Raising a lower bound a few operators at a time: 8 electrons in 6 orbitals of the anion [CH2-]N=C=S with its N–C3 bond stretched to 1.60 Å

The anion C₂H₂NS⁻ (SMILES [CH2-]N=C=S, with its heavy atoms numbered from the left), with its N–C3 bond stretched from 1.21 to 1.60 Å. Its heavy atoms lie in the xy plane. Bond lengths in Å: C1–N 1.32; C3–S 1.63. We keep 8 electrons in 6 localized RHF/6-31G orbitals, and freeze the other 30. Filled in the mean field: 1 = pz(N), 2 = π(C1–N), 3 = sp(C3), 4 = πz(C3–S). Empty: 5 = πz*(C3–S), 6 = π*(C1–N).

Let a_p and b_p remove an up and a down electron from orbital p, and E_pq = a_p†a_q + b_p†b_q. Then H = Σ h_pq E_pq + ½ Σ (pq|rs) (E_pq E_rs − δ_qr E_ps) is defined by these rounded integrals, with h_pq = h_qp and (pq|rs) = (qp|rs) = (rs|pq). Any others are set to zero. That can drop small repulsion integrals, apart from their mean field, which we add to h. With that and the rounding, this H is only a model of the active space. Energies are in millihartree.
h11 = −2652, h22 = −2319, h33 = −2593, h44 = −1854, h55 = −2218, h66 = −2242, h14 = −76, h15 = 76, h23 = −225, h26 = 404, h36 = −13, h45 = −317
(11|11) = 590, (11|22) = 410, (11|33) = 324, (11|44) = 196, (11|55) = 333, (11|66) = 480, (22|22) = 464, (22|33) = 260, (22|44) = 153, (22|55) = 242, (22|66) = 465, (33|33) = 618, (33|44) = 281, (33|55) = 472, (33|66) = 323, (44|44) = 413, (44|55) = 337, (44|66) = 179, (55|55) = 493, (55|66) = 297, (66|66) = 521
(12|12) = 13, (13|13) = 9, (14|14) = 6, (15|15) = 59, (16|16) = 18, (23|23) = 16, (26|26) = 140, (34|34) = 10, (35|35) = 57, (36|36) = 57, (45|45) = 74, (56|56) = 8
(11|14) = −7, (11|15) = −101, (11|23) = 46, (11|26) = −126, (11|36) = −45, (11|45) = 58, (22|14) = −5, (22|15) = −64, (22|23) = 7, (22|36) = −61, (22|45) = 38, (33|14) = 29, (33|15) = 52, (33|23) = 17, (33|26) = −57, (33|36) = 108, (33|45) = 102, (44|15) = 41, (44|23) = 4, (44|26) = −28, (44|36) = 36, (44|45) = −43, (55|14) = 25, (55|15) = 50, (55|23) = 19, (55|26) = −61, (55|36) = 66, (55|45) = 81, (66|14) = −5, (66|15) = −75, (66|23) = 26, (66|26) = −66, (66|36) = −55, (66|45) = 51
(12|13) = 6, (12|16) = −14, (12|25) = −3, (12|56) = 6, (13|16) = −5, (13|34) = 8, (13|35) = 19, (13|56) = 7, (14|15) = 13, (14|36) = 11, (14|45) = 16, (15|23) = −9, (15|26) = 29, (15|36) = 40, (15|45) = 11, (16|25) = 5, (16|35) = 5, (16|56) = −5, (23|26) = −41, (23|36) = −4, (23|45) = 6, (25|35) = 3, (26|45) = −13, (34|35) = 24, (34|56) = 7, (35|46) = 6, (35|56) = 16, (36|45) = 19

E₀ is the lowest energy of this finite-basis H for 8 electrons with total spin 0. ⟨H⟩ is linear in the moments γ_pq = ⟨E_pq⟩ and Γ(pq|rs) = ⟨E_pq E_rs⟩ − δ_qr γ_ps, the spin-free one- and two-electron reduced density matrices (RDMs). As H is real, we can take the state to be real, with γ_pq = γ_qp and Γ(pq|rs) = Γ(rs|pq) = Γ(qp|sr). Minimizing ⟨H⟩ over all values of the moments that meet a chosen set of necessary conditions is a semidefinite program, and gives a lower bound (the variational 2-RDM method, or bootstrap).

Our operators are the excitations E_pq, the triplet excitations M_pq = √6 b_p†a_q, the singlet pairs S_pq = b_q a_p + b_p a_q, the triplet pairs T_pq = √6 a_q a_p, the hole pairs S† and T†, and c_p = √2 a_p and c†. The square roots only clear fractions. Averaging a state over all directions of its spin leaves γ and Γ unchanged, so we always do so, for trial states too. Then γ and Γ determine the averages of our operators' products. Normal ordering gives
⟨E_pq†E_rs⟩ = δ_pr γ_qs + Γ(qp|rs)
⟨T_pq†T_rs⟩ = Γ(pr|qs) − Γ(ps|qr)
For holes, add 2δ_pq w_rs + 2δ_rs w_pq − δ_ps w_rq − δ_rq w_ps to each Γ(pq|rs), where w = δ − γ.

The N-representability conditions that we impose are:
- Sum rules, two for the number of electrons and one for the total spin: Σ γ_pp = 8, Σ_r Γ(pq|rr) = 7γ_pq and Σ_r Γ(pr|rq) = −2γ_pq.
- Box bounds: 0 ≤ γ_pp ≤ 2, 0 ≤ Γ(pp|qq) ≤ 4, and any other γ is within ±1 and Γ within ±2.
- ⟨A†A⟩ ≥ 0 for each single operator A above.
- The square O†O has ⟨O†O⟩ ≥ 0 for every real combination O of the operators in a chosen basis, so that their moment matrix ⟨A†B⟩ is positive semidefinite. It has a block for each type of operator, and the constant 1 counts as type E. Complete blocks give the P (S, T), Q (S†, T†) and G (E, M) conditions.

This H is small enough to diagonalize, so we do that first. To make a trial state, we take the main kets of the exact lowest state, and optimize and round their amplitudes. This trial state, which we don't normalize, gives an upper bound. In its kets, pq creates the singlet pair a_p†b_q† + a_q†b_p†, and pp creates a_p†b_p†.
ψ = 200|11 22 33 44⟩ − 35|11 33 44 66⟩ − 17|11 22 33 55⟩ − 17|15 22 36 44⟩ − 16|11 22 44 55⟩ + 13|15 22 33 44⟩ − 13|22 33 44 55⟩ − 10|11 22 44 66⟩ − 8|11 22 36 44⟩ − 6|11 23 44 66⟩ − 5|11 26 33 44⟩ − 5|15 26 33 44⟩ − 5|16 22 35 44⟩ − 5|22 33 44 66⟩ − 4|15 22 44 66⟩ − 4|15 23 44 66⟩ + 3|11 22 33 45⟩ − 3|11 22 36 45⟩ + 3|11 26 33 45⟩ + 3|11 33 55 66⟩ + 3|11 44 55 66⟩ + 3|14 22 33 55⟩ + 3|22 36 44 55⟩ − 2|11 22 35 46⟩ − 2|15 33 44 66⟩ + 2|22 44 55 66⟩ + 2|33 44 55 66⟩ + |26 33 44 55⟩
Its energy is U ≈ −10421.173, and its correlation energy, counted from its first ket, is 58. The orbitals hold 1.96, 1.94, 1.95, 1.98, 0.07 and 0.10 electrons. By the gap we mean U minus the lower bound, and by a gain or loss a rise or fall of the lower bound. We also solve with complete blocks beforehand, and use that bound and E₀ to judge our progress and decide when to stop.

We start from 93 operators, and add 12 by a quick search that, after each solve, takes the candidate with the highest estimated gain per operator. That gives this basis:
Complete blocks: M, S, S†, T
Block E: E15, E36, E51, E55, E66
Block T†: T12†, T13†, T16†, T25†, T34†, T35†, T56†
The bound is then −10500.2.

At each step we look for single operators or small groups that would rule out the current minimizer, and shortlist them, mainly by cheap estimates that use ψ. We try each candidate by solving again, and keep the one that raises the bound most per operator. Those that we show or work through are picked afterwards: the winner, and a sample that favours large gains and violations. Choices are made before rounding, and ties or very near ties are broken arbitrarily. Gains, losses and computed bounds follow from the rounded gaps, so a very small gain or loss shows as zero. Moments, matrix entries, weights and other diagnostics are each rounded from unrounded values, so they can disagree in the last digits, or show as zero when small. Numbers are computed in floating point unless they are called proved. Proved bounds are rounded outwards, and the windows between them come from the printed numbers, as do percentages. By the minimizer we mean the optimal moments, taken near their analytic centre if they aren't unique.

The dual solution is a certificate: it writes ⟨H⟩ as the bound plus nonnegative terms, such as weighted squares. A term's slack is its value in ψ, so the slacks add up to the gap and show where the bound, or ψ, falls short. In a tight certificate, an operator's square can therefore have a large weight only if the operator nearly annihilates ψ. A certificate's split into squares isn't unique, so squares that we quote in different places can come from different splits. If a square averages to −v at the minimizer, forcing it up to zero should raise the bound by about kv²/2, where k is its stiffness. A new operator often gains more than that, since it allows other squares too. One extra solve gives the stiffness of every square: 1/k = gᵀ(∇²Φ)⁻¹g, where g is the gradient of that average with respect to the independent moments, and Φ = −μ Σ log det is the interior-point solver's barrier, summed over the blocks and scalar inequalities, at the central path's point with μ = gap/200.

Step 1. The gap is 79.0. We try 21 candidates, and show 7.
(a) The minimizer has Γ(22|44) = 3.24 (3.84 in ψ) and Γ(24|42) = −1.53 (−1.92 in ψ; coefficient 0 in ⟨H⟩). For A = T24†, B = T34† and C = T56†,
⟨A†A⟩ = 6 − 3γ22 − 3γ44 + Γ(22|44) − Γ(24|42) = 0
⟨A†B⟩ = −3γ23 + Γ(23|44) − Γ(24|43) = 0.21, ⟨B†B⟩ = 6 − 3γ33 − 3γ44 + Γ(33|44) − Γ(34|43) = 0.02
⟨A†C⟩ = Γ(25|46) − Γ(26|45) = −1.17, ⟨B†C⟩ = Γ(35|46) − Γ(36|45) = 0.23, ⟨C†C⟩ = 6 − 3γ55 − 3γ66 + Γ(55|66) − Γ(56|65) = 4.10
So O = A − 0.6B + 0.3C has ⟨O†O⟩ = −0.66, against 0.44 in ψ.
Adding T24† would give the enlarged matrix the lowest eigenvalue −0.58, whose eigenvector's square has stiffness 26, which suggests a gain of 4.4. It gains 9.3.
(b) The minimizer has γ66 = 0.45 (0.10 in ψ) and Γ(33|44) = 3.28 (3.88 in ψ). For A = T46†, B = T34† and C = T25†,
⟨A†A⟩ = 6 − 3γ44 − 3γ66 + Γ(44|66) − Γ(46|64) = 0.41
⟨A†B⟩ = 3γ36 + Γ(34|46) − Γ(36|44) = 0.39, ⟨B†B⟩ = 6 − 3γ33 − 3γ44 + Γ(33|44) − Γ(34|43) = 0.02
⟨A†C⟩ = Γ(24|56) − Γ(26|54) = −0.68, ⟨B†C⟩ = Γ(23|54) − Γ(24|53) = −0.07, ⟨C†C⟩ = 6 − 3γ22 − 3γ55 + Γ(22|55) − Γ(25|52) = 0.61
So O = A − 0.9B + 0.6C has ⟨O†O⟩ = −0.80, against 0.14 in ψ.
Adding T46† would give eigenvalue −0.54 and stiffness 36, so we expect 5.2. It gains 9.3.
Gains from other candidates: E22 → 6.3; E22 and E33 → 16.4; E26, E45 and E54 → 8.5; E41 → 1.0; E63 → 9.3.
We keep T24†, which puts a triplet pair into π(C1–N) and πz(C3–S). Since T24† puts an electron into the nearly full πz(C3–S), it nearly annihilates ψ, and its square averages to only 0.0025 there. The new certificate has T24† in the square of T24† − 0.22 T34† − 0.13 T25† + 0.12 T56† + …, with weight 41, and its cross terms with T24† supply −10 of the coefficient −26 of Γ(26|45) in ⟨H⟩.

Step 2. The gap is 69.7. We try 20 candidates, and show 9.
The off-diagonal moments that lower the minimizer's energy most, relative to ψ, are Γ(33|45) = −0.20 (0.05 in ψ; coefficient 204 in ⟨H⟩), Γ(15|22) = 0.62 (0.24 in ψ; coefficient −128 in ⟨H⟩) and Γ(11|15) = 0.38 (0.14 in ψ; coefficient −202 in ⟨H⟩).
The minimizer has Γ(22|36) = −0.01 (−0.17 in ψ; coefficient −122 in ⟨H⟩) and Γ(15|22) = 0.62 (0.24 in ψ; coefficient −128 in ⟨H⟩). For A = E36, B = E22, C = E44 and D = E51,
⟨A†A⟩ = γ66 + Γ(36|63) = 0.284
⟨A†B⟩ = Γ(22|36) = −0.014, ⟨B†B⟩ = γ22 + Γ(22|22) = 3.58
⟨A†C⟩ = Γ(36|44) = −0.288, ⟨B†C⟩ = Γ(22|44) = 3.408, ⟨C†C⟩ = γ44 + Γ(44|44) = 3.62
⟨A†D⟩ = Γ(15|36) = −0.50, ⟨B†D⟩ = Γ(15|22) = 0.62, ⟨C†D⟩ = Γ(15|44) = 0.44, ⟨D†D⟩ = γ11 + Γ(15|51) = 1.73
So O = A − 0.7B + 0.6C + 0.35D has ⟨O†O⟩ = −0.10, against 0.22 in ψ.
Adding E22 and E44 would give eigenvalue −0.27 and stiffness 82, so we expect 3.0. They gain 14.6, and separately they gain 5.4 and 0.0.
Other candidates:
add | lowest eigenvector of the enlarged matrix | eigenvalue −v | eigenvector's square in ψ | k | kv²/2 | gain
1 | 0.5 E36 + 0.5 E15 + 0.5 E55 − 0.2 + … | −0.030 | 0.11 | 2900 | 1.3 | 2.1
E11 | 0.6 E15 + 0.5 E36 + 0.5 E55 − 0.2 E11 + … | −0.074 | 0.17 | 810 | 2.2 | 4.2
E11, E33 | 0.5 E11 − 0.5 E33 − 0.4 E15 − 0.4 E36 + … | −0.24 | 0.064 | 170 | 4.9 | 12.8
E11, E44 | 0.5 E36 − 0.5 E11 + 0.4 E15 + 0.4 E44 + … | −0.23 | 0.076 | 230 | 6.1 | 13.2
E22 | 0.5 E15 + 0.5 E55 + 0.5 E36 − 0.2 E22 + … | −0.093 | 0.17 | 560 | 2.4 | 5.4
E26 | 0.6 E36 − 0.4 E66 + 0.4 E15 + 0.3 E26 + … | −0.019 | 0.10 | 570 | 0.1 | 0.5
E63 | 0.6 E36 + 0.5 E15 − 0.4 E66 + 0.2 E63 + … | −0.088 | 0.093 | 2000 | 7.7 | 10.8
T46† | 0.6 T46† − 0.5 T24† − 0.4 T34† + 0.3 T25† + … | −0.47 | 0.051 | 38 | 4.2 | 9.7
We keep E63, which moves an electron from sp(C3) to π*(C1–N). To see why E15 and E63 go together, note that E15|15 22 36 44⟩ = 2 E63|11 22 33 44⟩ and E15|16 22 35 44⟩ = −E63|11 22 33 44⟩. In ψ, |15 22 36 44⟩, |16 22 35 44⟩ and |11 22 33 44⟩ have amplitudes −17, −5 and 200, so they cancel in E15 + 0.14 E63. Its square averages to 0.036 in ψ, against 0.072 for E15 alone. The new certificate has E63 in the square of E36 + 0.91 E15 − 0.86 E66 + 0.25 E63 + …, with weight 61, and its cross terms with E63 supply 28 of the coefficient 80 of Γ(15|36) in ⟨H⟩.

Step 3. The gap is 58.9. We try 19 candidates, and show 7.
(a) The minimizer has Γ(11|36) = 0.02 (−0.16 in ψ; coefficient −90 in ⟨H⟩) and Γ(11|11) = 1.58 (1.92 in ψ). For A = E36, B = E11, C = E44 and D = E15,
⟨A†A⟩ = γ66 + Γ(36|63) = 0.19
⟨A†B⟩ = Γ(11|36) = 0.023, ⟨B†B⟩ = γ11 + Γ(11|11) = 3.35
⟨A†C⟩ = Γ(36|44) = −0.275, ⟨B†C⟩ = Γ(11|44) = 3.30, ⟨C†C⟩ = γ44 + Γ(44|44) = 3.61
⟨A†D⟩ = Γ(15|63) = −0.02, ⟨B†D⟩ = γ15 + Γ(11|15) = 0.60, ⟨C†D⟩ = Γ(15|44) = 0.37, ⟨D†D⟩ = γ55 + Γ(15|51) = 0.37
So O = A − 0.9B + 0.8C + 0.6D has ⟨O†O⟩ = −0.20, against 0.16 in ψ.
Adding E11 and E44 would give eigenvalue −0.25 and stiffness 160, so we expect 5.0. They gain 13.0, and separately they gain 3.9 and 0.0.
(b) The minimizer has γ66 = 0.34 (0.10 in ψ) and Γ(33|44) = 3.43 (3.88 in ψ). For A = T24†, B = T34† and C = T46†,
⟨A†A⟩ = 6 − 3γ22 − 3γ44 + Γ(22|44) − Γ(24|42) = 0.06
⟨A†B⟩ = −3γ23 + Γ(23|44) − Γ(24|43) = −0.03, ⟨B†B⟩ = 6 − 3γ33 − 3γ44 + Γ(33|44) − Γ(34|43) = 0.03
⟨A†C⟩ = 3γ26 + Γ(24|46) − Γ(26|44) = 0.37, ⟨B†C⟩ = 3γ36 + Γ(34|46) − Γ(36|44) = 0.33, ⟨C†C⟩ = 6 − 3γ44 − 3γ66 + Γ(44|66) − Γ(46|64) = 0.32
So O = A + B − C has ⟨O†O⟩ = −1.1, against 0.04 in ψ.
Adding T46† would give eigenvalue −0.47 and stiffness 36, so we expect 4.0. It gains 9.9.
Gains from other candidates: the constant → 2.1; E22 → 5.2; E22 and E44 → 13.3; E33 → 0.9; E41 → 0.8.
We keep T46†, which puts a triplet pair into πz(C3–S) and π*(C1–N). Since T46† puts an electron into the nearly full πz(C3–S), it nearly annihilates ψ, and its square averages to only 0.044 there. The new certificate has T46† in the square of T34† + 0.73 T24† − 0.61 T46† + 0.41 T16† + …, with weight 33, and its cross terms with T46† supply 40 of the coefficient 72 of Γ(36|44) in ⟨H⟩.

Step 4. The gap is 49.0. We try 19 candidates, and show 10.
Terms with most slack, taking at most one from each block: the square of E36 + 0.87 E15 − 0.81 E66 + 0.79 E55 + … with weight 71 has 10; the square of T12† − 0.51 T34† + 0.41 T24† + 0.25 T13† + … with weight 51 has 9; the square of S22† + 0.28 S66† + 0.21 S23† − 0.2 S36† + … with weight 109 has 4.4.
Off the diagonal, the energy is lowered most by Γ(15|22) = 0.57 (0.24 in ψ; coefficient −128 in ⟨H⟩), Γ(11|15) = 0.32 (0.14 in ψ; coefficient −202 in ⟨H⟩), Γ(33|45) = −0.10 (0.05 in ψ; coefficient 204 in ⟨H⟩) and Γ(15|26) = −0.51 (−0.09 in ψ; coefficient 58 in ⟨H⟩).
The minimizer has Γ(15|26) = −0.51 (−0.09 in ψ; coefficient 58 in ⟨H⟩). For A = E26, B = E36, C = E51 and D = E15,
⟨A†A⟩ = γ66 + Γ(26|62) = 0.144
⟨A†B⟩ = Γ(26|63) = 0.015, ⟨B†B⟩ = γ66 + Γ(36|63) = 0.16
⟨A†C⟩ = Γ(15|26) = −0.508, ⟨B†C⟩ = Γ(15|36) = −0.35, ⟨C†C⟩ = γ11 + Γ(15|51) = 1.87
⟨A†D⟩ = Γ(15|62) = −0.01, ⟨B†D⟩ = Γ(15|63) = −0.01, ⟨C†D⟩ = Γ(15|15) = −0.21, ⟨D†D⟩ = γ55 + Γ(15|51) = 0.28
So O = A + 0.6B + 0.4C + 0.3D has ⟨O†O⟩ = −0.090, against 0.19 in ψ.
Adding E26 would give eigenvalue −0.093 and stiffness 200, so we expect 0.9. It gains 2.5.
Other candidates:
add | eigenvector | −v | in ψ | k | kv²/2 | gain
E11, E26, E62 | 0.6 E26 + 0.6 E15 + 0.3 E62 + 0.2 E51 + … | −0.29 | 0.14 | 86 | 3.6 | 6.7
E22 | 0.7 E15 + 0.5 E55 + 0.4 E36 − 0.1 E22 + … | −0.052 | 0.078 | 890 | 1.2 | 3.4
E22, E26, E62 | 0.6 E26 + 0.6 E15 + 0.3 E62 + 0.2 E51 + … | −0.28 | 0.14 | 87 | 3.4 | 7.8
E22, E62 | 0.8 E15 + 0.4 E55 − 0.3 E66 + 0.2 E36 + … | −0.13 | 0.14 | 250 | 2.1 | 6.0
E26, E62 | 0.7 E26 + 0.5 E15 + 0.3 E62 + 0.2 E51 + … | −0.24 | 0.10 | 110 | 3.2 | 5.0
E45 | 0.6 E45 + 0.5 E15 + 0.4 E36 + 0.3 E55 + … | −0.053 | 0.050 | 370 | 0.5 | 1.6
E54 | 0.6 E36 + 0.5 E15 − 0.4 E66 + 0.1 E54 + … | −0.023 | 0.055 | 2100 | 0.6 | 1.7
E62 | 0.7 E15 + 0.4 E55 − 0.4 E66 + 0.2 E62 + … | −0.051 | 0.10 | 540 | 0.7 | 2.9
T14†, T45† | 0.7 T14† − 0.7 T45† | −0.10 | <0.001 | 88 | 0.4 | 1.2
We keep E22, which counts the electrons in π(C1–N).

Step 5. The gap is 45.6. We try 18 candidates, and show 8.
(a) The minimizer has γ55 = 0.22 (0.07 in ψ) and Γ(11|44) = 3.64 (3.88 in ψ). For A = T14† and B = T45†,
⟨A†A⟩ = 6 − 3γ11 − 3γ44 + Γ(11|44) − Γ(14|41) = 0
⟨A†B⟩ = 3γ15 + Γ(14|45) − Γ(15|44) = 0.08, ⟨B†B⟩ = 6 − 3γ44 − 3γ55 + Γ(44|55) − Γ(45|54) = 0
So O = A − B has ⟨O†O⟩ = −0.16, against 0.001 in ψ.
Adding T14† and T45† would give eigenvalue −0.083 and stiffness 110, so we expect 0.4. They gain 1.0, though neither helps alone.
(b) The minimizer has Γ(55|66) = 0.28 (0.03 in ψ) and Γ(22|55) = 0.34 (0.13 in ψ). For A = E55, B = E66, C = E22 and D = E33,
⟨A†A⟩ = γ55 + Γ(55|55) = 0.334
⟨A†B⟩ = Γ(55|66) = 0.281, ⟨B†B⟩ = γ66 + Γ(66|66) = 0.362
⟨A†C⟩ = Γ(22|55) = 0.340, ⟨B†C⟩ = Γ(22|66) = 0.190, ⟨C†C⟩ = γ22 + Γ(22|22) = 3.740
⟨A†D⟩ = Γ(33|55) = 0.210, ⟨B†D⟩ = Γ(33|66) = 0.322, ⟨C†D⟩ = Γ(22|33) = 3.488, ⟨D†D⟩ = γ33 + Γ(33|33) = 3.647
So O = A − B − 0.6C + 0.6D has ⟨O†O⟩ = −0.032, against 0.13 in ψ.
Adding E33 would give eigenvalue −0.069 and stiffness 580, so we expect 1.4. It gains 5.1.
Gains from other candidates: the constant → 3.3; E26, E45 and E62 → 9.8; E26 and E62 → 4.4; E45 → 3.0; E45 and E54 → 3.7; E62 → 2.6.
We keep E33, which counts the electrons in sp(C3).

Step 6. The gap is 40.5. We try 17 candidates, and show 8.
Slack in each block or other part of the certificate, leaving out any that rounds to zero: single operators 0.1, E 6.0, M 8.6, S 0.2, S† 10.6, T† 15.0.
(a) The minimizer has γ55 = 0.18 (0.07 in ψ) and γ15 = 0.18 (0.13 in ψ; coefficient 152 in ⟨H⟩). For A = T14† and B = T45†,
⟨A†A⟩ = 6 − 3γ11 − 3γ44 + Γ(11|44) − Γ(14|41) = 0
⟨A†B⟩ = 3γ15 + Γ(14|45) − Γ(15|44) = 0.061, ⟨B†B⟩ = 6 − 3γ44 − 3γ55 + Γ(44|55) − Γ(45|54) = 0
So O = A − B has ⟨O†O⟩ = −0.12, against 0.001 in ψ.
Adding T14† and T45† would give eigenvalue −0.061 and stiffness 150, so we expect 0.3. They gain 0.6, though neither helps alone.
(b) The minimizer has Γ(15|26) = −0.55 (−0.09 in ψ; coefficient 58 in ⟨H⟩). For A = E26, B = E15, C = E62 and D = E51,
⟨A†A⟩ = γ66 + Γ(26|62) = 0.09
⟨A†B⟩ = Γ(15|62) = −0.01, ⟨B†B⟩ = γ55 + Γ(15|51) = 0.20
⟨A†C⟩ = Γ(26|26) = −0.42, ⟨B†C⟩ = Γ(15|26) = −0.55, ⟨C†C⟩ = γ22 + Γ(26|62) = 1.82
⟨A†D⟩ = Γ(15|26) = −0.55, ⟨B†D⟩ = Γ(15|15) = −0.17, ⟨C†D⟩ = Γ(15|62) = −0.01, ⟨D†D⟩ = γ11 + Γ(15|51) = 1.90
So O = A + 0.6B + 0.4C + 0.3D has ⟨O†O⟩ = −0.38, against 0.18 in ψ.
Adding E26 and E62 would give eigenvalue −0.28 and stiffness 140, so we expect 5.5. They gain 9.4, and separately they gain 3.4 and 4.3.
(c) The minimizer has Γ(15|26) = −0.55 (−0.09 in ψ; coefficient 58 in ⟨H⟩), γ11 = 1.88, γ66 = 0.16, Γ(15|51) = 0.01 and Γ(26|62) = −0.07. For O = E26 + 0.3 E51,
⟨O†O⟩ = [γ66 + Γ(26|62)] + 0.09[γ11 + Γ(15|51)] + 0.6Γ(15|26) = 0.090 + 0.170 − 0.330 = −0.070, against 0.19 in ψ.
Adding E26 would give eigenvalue −0.12 and stiffness 260, so we expect 1.9. It gains 3.4.
Gains from other candidates: E11 → 1.7; E54 → 1.9; E62 → 4.3; T15† and T26† → 0.1; T36† and T45† → 0.5.
We keep E26 and E62. Note that E26|11 33 44 66⟩ = E62|11 22 33 44⟩. These kets have amplitudes −35 and 200 in ψ, so they cancel in E26 + 0.17 E62. Its square averages to 0.013 in ψ, against 0.069 for E26 alone. The new certificate has E62 in the square of E26 + 0.27 E15 + 0.22 E62 + 0.14 E36 + …, with weight 100, and its cross terms with E62 supply 44 of the coefficient 140 of Γ(26|26) in ⟨H⟩.

Step 7. The gap is 31.1. We try 15 candidates, and show 6.
Terms with most slack: the square of E15 + 0.85 E36 + 0.8 E55 − 0.72 E66 + … with weight 79 has 5; the square of T24† − 0.57 T34† + 0.5 T35† − 0.41 T46† + … with weight 23 has 5.
Off the diagonal, the energy is lowered most by Γ(33|36) = −0.14 (−0.10 in ψ; coefficient 216 in ⟨H⟩), Γ(15|36) = −0.39 (−0.26 in ψ; coefficient 80 in ⟨H⟩), γ23 = 0.028 (0.006 in ψ; coefficient −450 in ⟨H⟩) and Γ(15|22) = 0.31 (0.24 in ψ; coefficient −128 in ⟨H⟩).
add | eigenvector | −v | in ψ | k | kv²/2 | gain
1 | 0.4 E36 + 0.4 E66 + 0.4 E22 − 0.7 + … | −0.011 | 0.016 | 860 | 0.1 | 1.0
E44 | 0.5 E15 + 0.5 E44 − 0.4 E66 − 0.4 E22 + … | −0.057 | 0.012 | 460 | 0.7 | 2.8
E45 | 0.7 E45 − 0.6 E26 − 0.3 E62 + 0.2 E36 + … | −0.18 | 0.058 | 270 | 4.4 | 5.9
E54 | 0.8 E26 − 0.4 E36 − 0.2 E54 + 0.2 E62 + … | −0.11 | 0.085 | 480 | 2.9 | 5.7
T23†, T26†, T36† | 0.7 T26† + 0.5 T36† + 0.5 T23† | −0.13 | 0.009 | 230 | 1.9 | 4.8
T26†, T36† | 0.7 T26† + 0.7 T36† | −0.10 | 0.019 | 280 | 1.4 | 2.8
We keep E45, which moves an electron from πz*(C3–S) to πz(C3–S).

Step 8. The gap is 25.21. We try 14 candidates, and show 8.
add | eigenvector | −v | in ψ | k | kv²/2 | gain
E11 | 0.6 E36 − 0.5 E11 + 0.4 E33 + 0.3 E26 + … | −0.064 | 0.020 | 470 | 1.0 | 2.93
E23 | 0.7 E26 − 0.4 E23 + 0.4 E15 + 0.2 E55 + … | −0.025 | 0.024 | 1000 | 0.31 | 1.29
E32 | 0.5 E15 + 0.4 E55 + 0.4 E26 − 0.4 E32 + … | −0.014 | 0.038 | 1800 | 0.18 | 0.83
E41 | 0.6 E45 − 0.5 E41 + 0.4 E66 − 0.3 E55 + … | −0.029 | 0.035 | 720 | 0.30 | 0.86
E44 | 0.5 E15 + 0.4 E44 − 0.4 E66 − 0.4 E22 + … | −0.057 | 0.013 | 520 | 0.84 | 2.17
E54 | 0.7 E26 − 0.6 E45 − 0.4 E36 − 0.2 E54 + … | −0.069 | 0.043 | 720 | 1.7 | 3.71
T14†, T45† | 0.7 T14† − 0.7 T45† | −0.10 | <0.001 | 130 | 0.65 | 0.77
T23†, T26†, T36† | 0.7 T26† + 0.5 T23† + 0.5 T36† | −0.12 | 0.009 | 220 | 1.6 | 3.75
We keep E54, which moves an electron from πz(C3–S) to πz*(C3–S).

Step 9. The gap is 21.50. We try 14 candidates, and show 8.
Slack by part: single operators 0.3, E 7.1, M 4.3, S 0.3, S† 5.5, T† 4.0.
Terms with most slack: the square of E15 + 0.8 E55 + 0.79 E36 − 0.72 E66 + … with weight 83 has 6; the square of S44† + 0.98 S33† + 0.44 S36† − 0.3 S45† + … with weight 45 has 2.2; the square of T12† − 0.59 T16† + 0.54 T35† + 0.49 T13† + … with weight 28 has 2.0.
Off the diagonal, the energy is lowered most by Γ(11|26) = −0.04 (−0.09 in ψ; coefficient −252 in ⟨H⟩), Γ(33|36) = −0.14 (−0.10 in ψ; coefficient 216 in ⟨H⟩), Γ(15|36) = −0.38 (−0.26 in ψ; coefficient 80 in ⟨H⟩) and Γ(15|22) = 0.31 (0.24 in ψ; coefficient −128 in ⟨H⟩).
add | eigenvector | −v | in ψ | k | kv²/2 | gain
1 | 0.5 E36 + 0.4 E22 + 0.3 E66 − 0.7 + … | −0.010 | 0.014 | 1000 | 0.05 | 0.64
E11 | 0.6 E36 − 0.5 E11 + 0.4 E33 + 0.3 E15 + … | −0.066 | 0.021 | 490 | 1.1 | 3.00
E23 | 0.8 E26 − 0.5 E23 + 0.3 E15 + 0.2 E55 + … | −0.028 | 0.027 | 980 | 0.38 | 1.46
E32 | 0.5 E55 − 0.4 E32 − 0.4 E66 + 0.4 E15 + … | −0.019 | 0.039 | 1100 | 0.20 | 0.86
E44 | 0.4 E15 + 0.4 E44 − 0.4 E66 − 0.4 E22 + … | −0.053 | 0.013 | 500 | 0.70 | 2.04
T14†, T45† | 0.7 T14† − 0.7 T45† | −0.10 | <0.001 | 130 | 0.65 | 0.86
T23†, T26† | 0.8 T26† + 0.7 T23† | −0.087 | 0.0005 | 210 | 0.79 | 1.71
T26†, T36† | 0.7 T26† + 0.7 T36† | −0.10 | 0.019 | 300 | 1.5 | 2.40
We keep E11, which counts the electrons in pz(N). Note that E11|11 22 33 44⟩ = E33|11 22 33 44⟩. So this ket of ψ is annihilated by E11 − E33. Its square averages to 0.068 in ψ, against 3.9 for E11 alone. The new certificate has E11 in the square of E36 + 0.96 E15 + 0.86 E26 + 0.6 E33 − 0.53 E11 + 0.24 E51 + …, with weight 41, and its cross terms with E11 supply −52 of the coefficient −202 of Γ(11|15) in ⟨H⟩.

Step 10. The gap is 18.50. We try 12 candidates, and show 6.
add | eigenvector | −v | in ψ | k | kv²/2 | gain
1 | 0.4 E15 − 0.4 E66 + 0.3 E26 + 0.7 + … | −0.015 | 0.0084 | 27000 | 3.0 | 6.05
E16, E46, E65 | 0.8 E46 + 0.6 E16 − 0.1 E65 | −0.010 | 0.0047 | 510 | 0.03 | 0.05
E44 | 0.5 E15 + 0.5 E44 − 0.4 E66 + 0.3 E26 + … | −0.082 | 0.012 | 640 | 2.2 | 6.05
T14†, T45† | 0.7 T14† − 0.7 T45† | −0.12 | <0.001 | 220 | 1.6 | 3.04
T15†, T45† | 0.7 T15† + 0.7 T45† | −0.063 | 0.0051 | 250 | 0.50 | 0.93
T26†, T36† | 0.7 T26† + 0.7 T36† | −0.079 | 0.019 | 390 | 1.2 | 1.91
We keep the constant.

Step 11. The gap is 12.45. We try 12 candidates, and show 8.
Slack by part: single operators 0.7, E 4.3, M 2.6, S 0.5, S† 3.3, T† 1.1.
Off the diagonal, the energy is lowered most by γ23 = 0.021 (0.006 in ψ; coefficient −450 in ⟨H⟩), Γ(33|36) = −0.121 (−0.096 in ψ; coefficient 216 in ⟨H⟩), Γ(11|26) = −0.069 (−0.088 in ψ; coefficient −252 in ⟨H⟩) and Γ(36|36) = −0.16 (−0.10 in ψ; coefficient 57 in ⟨H⟩).
add | eigenvector | −v | in ψ | k | kv²/2 | gain
E14 | 0.5 E36 + 0.5 E15 + 0.4 E55 + 0.3 E14 + … | −0.0079 | 0.015 | 5400 | 0.17 | 0.77
E16, E43, E46 | 0.7 E46 + 0.7 E16 − 0.2 E43 | −0.019 | 0.0036 | 3000 | 0.54 | 0.75
E16, E46 | 0.7 E46 + 0.7 E16 | −0.016 | 0.0029 | 2900 | 0.37 | 0.59
E23 | 0.6 E23 − 0.5 E15 + 0.4 E45 − 0.4 E26 + … | −0.022 | 0.032 | 1500 | 0.36 | 1.47
E32 | 0.6 E32 − 0.4 E55 + 0.4 E66 + 0.3 E22 + … | −0.018 | 0.037 | 1800 | 0.29 | 1.57
E41 | 0.6 E41 + 0.4 E36 + 0.4 E55 − 0.4 E26 + … | −0.020 | 0.014 | 2500 | 0.50 | 1.30
T15†, T26†, T36† | 0.7 T26† + 0.6 T36† + 0.4 T15† | −0.090 | 0.010 | 150 | 0.61 | 1.83
T26†, T36† | 0.7 T26† + 0.7 T36† | −0.072 | 0.019 | 490 | 1.3 | 1.75
We keep E32, which moves an electron from π(C1–N) to sp(C3).

Step 12. The gap is 10.88. We try 11 candidates, and show 9.
add | eigenvector | −v | in ψ | k | kv²/2 | gain
E14 | 0.4 E36 + 0.4 E15 + 0.4 E55 + 0.4 E14 + … | −0.0075 | 0.015 | 5600 | 0.16 | 0.77
E16, E43, E46 | 0.7 E46 + 0.7 E16 − 0.3 E43 | −0.021 | 0.0039 | 3100 | 0.68 | 0.76
E16, E46 | 0.8 E46 + 0.7 E16 | −0.018 | 0.0028 | 3200 | 0.52 | 0.63
E23 | 0.5 E23 − 0.5 E26 − 0.4 E15 + 0.4 E45 + … | −0.015 | 0.015 | 2400 | 0.27 | 0.72
E41 | 0.6 E41 + 0.5 E36 + 0.3 E55 − 0.3 E66 + … | −0.018 | 0.014 | 2700 | 0.44 | 1.17
T15†, T26† | 0.7 T15† + 0.7 T26† | −0.042 | 0.0034 | 29 | 0.03 | 0.02
T15†, T26†, T36† | 0.6 T26† + 0.6 T15† + 0.5 T36† | −0.067 | 0.0040 | 63 | 0.14 | 0.70
T15†, T45† | 0.7 T15† + 0.7 T45† | −0.040 | 0.0051 | 630 | 0.50 | 0.86
T26†, T36† | 0.7 T26† + 0.7 T36† | −0.030 | 0.019 | 1200 | 0.54 | 0.62
We keep E41, which moves an electron from pz(N) to πz(C3–S).

Step 13. The gap is 9.71. We try 12 candidates, and show 6.
Terms with most slack: the square of E66 + 0.87 E22 − 0.77 E15 − 3.36 + … with weight 122 has 2.6; the square of S35† + 0.33 S25† + 0.19 S34† + 0.17 S46† + … with weight 80 has 0.7.
add | eigenvector | −v | in ψ | k | kv²/2 | gain
E16, E25, E46 | 0.7 E46 + 0.7 E16 − 0.2 E25 | −0.014 | 0.0036 | 910 | 0.09 | 0.29
E23 | 0.5 E26 − 0.5 E23 + 0.4 E15 − 0.3 E45 + … | −0.012 | 0.015 | 2800 | 0.20 | 0.52
T15†, T26†, T36† | 0.6 T15† + 0.6 T36† + 0.6 T26† | −0.071 | 0.0058 | 79 | 0.20 | 1.08
T15†, T36† | 0.7 T15† + 0.7 T36† | −0.038 | 0.0085 | 78 | 0.06 | 0.10
T15†, T36†, T45† | 0.7 T15† + 0.6 T36† + 0.4 T45† | −0.047 | 0.0050 | 110 | 0.12 | 0.38
T26†, T36† | 0.7 T26† + 0.7 T36† | −0.035 | 0.019 | 1300 | 0.80 | 0.94
We keep E23, which moves an electron from sp(C3) to π(C1–N).

Step 14. The gap is 9.19. We try 12 candidates, and show 6.
Slack by part: single operators 0.6, E 3.8, M 1.4, S 0.4, S† 2.3, T† 0.7.
Off the diagonal, the energy is lowered most by Γ(33|36) = −0.123 (−0.096 in ψ; coefficient 216 in ⟨H⟩), Γ(15|36) = −0.32 (−0.26 in ψ; coefficient 80 in ⟨H⟩), γ23 = 0.014 (0.006 in ψ; coefficient −450 in ⟨H⟩) and Γ(36|44) = −0.22 (−0.17 in ψ; coefficient 72 in ⟨H⟩).
add | eigenvector | −v | in ψ | k | kv²/2 | gain
E14 | 0.5 E26 + 0.4 E32 − 0.3 E23 − 0.2 E14 + … | −0.0022 | 0.011 | 6800 | 0.02 | 0.15
E16, E46 | 0.8 E46 + 0.6 E16 | −0.013 | 0.0026 | 3200 | 0.27 | 0.41
T15†, T26†, T36† | 0.7 T36† + 0.6 T15† + 0.5 T26† | −0.063 | 0.0086 | 98 | 0.19 | 0.90
T15†, T36† | 0.7 T15† + 0.7 T36† | −0.042 | 0.0085 | 77 | 0.07 | 0.10
T15†, T36†, T45† | 0.7 T15† + 0.6 T36† + 0.4 T45† | −0.049 | 0.0045 | 120 | 0.14 | 0.52
T26†, T36† | 0.7 T26† + 0.7 T36† | −0.036 | 0.019 | 1100 | 0.71 | 0.77
We keep T26† and T36†.

Step 15. The gap is 8.42. We try 11 candidates, and show 6.
(a) The minimizer has γ66 = 0.115 (0.100 in ψ) and Γ(22|36) = −0.22 (−0.17 in ψ; coefficient −122 in ⟨H⟩). For A = T26† and B = T23†,
⟨A†A⟩ = 6 − 3γ22 − 3γ66 + Γ(22|66) − Γ(26|62) = 0
⟨A†B⟩ = −3γ36 + Γ(22|36) − Γ(23|62) = −0.014, ⟨B†B⟩ = 6 − 3γ22 − 3γ33 + Γ(22|33) − Γ(23|32) = 0.042
So O = A + 0.3B has ⟨O†O⟩ = −0.0046, against 0.00011 in ψ.
Adding T23† would give eigenvalue −0.0040 and stiffness 3800, so we expect 0.03. It gains 0.13.
(b) The minimizer has Γ(11|44) = 3.83 (3.88 in ψ) and γ66 = 0.115 (0.100 in ψ). For A = T14† and B = T26†,
⟨A†A⟩ = 6 − 3γ11 − 3γ44 + Γ(11|44) − Γ(14|41) = 0
⟨A†B⟩ = Γ(12|46) − Γ(16|42) = 0.016, ⟨B†B⟩ = 6 − 3γ22 − 3γ66 + Γ(22|66) − Γ(26|62) = 0
So O = A − B has ⟨O†O⟩ = −0.032, against 0 in ψ.
Adding T14† would give eigenvalue −0.016 and stiffness 25, so we expect less than 0.01. It gains 0.01.
(c) The minimizer has γ55 = 0.100 (0.070 in ψ) and γ66 = 0.115 (0.100 in ψ). For A = T15† and B = T36†,
⟨A†A⟩ = 6 − 3γ11 − 3γ55 + Γ(11|55) − Γ(15|51) = 0
⟨A†B⟩ = Γ(13|56) − Γ(16|53) = −0.041, ⟨B†B⟩ = 6 − 3γ33 − 3γ66 + Γ(33|66) − Γ(36|63) = 0
So O = A + B has ⟨O†O⟩ = −0.082, against 0.017 in ψ.
Adding T15† would give eigenvalue −0.041 and stiffness 79, so we expect 0.07. It gains 0.13.
Gains from other candidates: E14 → 0.13; E16 and E46 → 0.31; E25 and E46 → 0.01.
We keep E16 and E46. The new certificate has E16 in the square of E46 + 0.52 E16, with weight 34.

With 18 operators added, the bound is −10429.28 and the gap is 8.11. We stop here, because little is left to gain in this way.

To judge what completing one block would gain, we can add up kv²/2 over the negative eigenvectors that it would have at the last minimizer:
block | lowest eigenvalue | Σ kv²/2 | gain
E | −0.024 | 0.10 | 0.32
T† | −0.043 | 0.11 | 0.62
Completing every block, which gives all of P, Q and G, would leave a gap of 7.01. Adding the T1 and T2 conditions as well, ⟨O†O + OO†⟩ ≥ 0 for every cubic O, would leave 1.006.

To see which of the first 14 choices still matter, we take each out of the final basis in turn:
operators | gain when added | loss if removed now
T24† | 9.3 | 0.04
E63 | 10.8 | 9.64
T46† | 9.9 | 0.17
E22 | 3.4 | 10.43
E33 | 5.1 | 0.79
E26, E62 | 9.4 | 24.3
E45 | 5.9 | 4.77
E54 | 3.71 | 4.66
E11 | 3.00 | 6.94
1 | 6.05 | 6.66
E32 | 1.57 | 0.15
E41 | 1.17 | 0.98
E23 | 0.52 | 0.43
T26†, T36† | 0.77 | 0.67

The sum-of-squares certificate for the conditions that we chose, rounded to rational numbers and verified in exact arithmetic, proves E₀ ≥ −10429.28. These are some of its main squares:
weight | operator | slack
183 | E26 − 0.35 E11 − 0.27 E66 + 1.49 + … | 0.8
129 | E45 + 0.18 E36 − 0.17 E22 + 0.21 + … | 0.5
88 | S33† + 0.23 S36† + 0.19 S23† + 0.16 S45† + … | 0.3
86 | E15 − 0.98 E66 + 0.93 E36 + 2.96 + … | 1.5
70 | S22† + 0.45 S26† − 0.25 S36† + 0.19 S66† + … | 0.2
35 | T35† + 0.79 T16† + 0.26 T25† + 0.19 T46† + … | 0.6
Note that S22†|11 33 44 66⟩ = S66†|11 22 33 44⟩. These kets have amplitudes −35 and 200 in ψ, so they cancel in S22† + 0.17 S66†. Its square averages to 0.0002 in ψ, against 0.11 for S22† alone.

With the trial state, we have proved −10429.28 ≤ E₀ ≤ −10421.17, a window of 8.11, or 14% of ψ's correlation energy. Our earlier diagonalization gave E₀ ≈ −10421.93, so the lower bound is off by 7.35 and the upper by 0.76.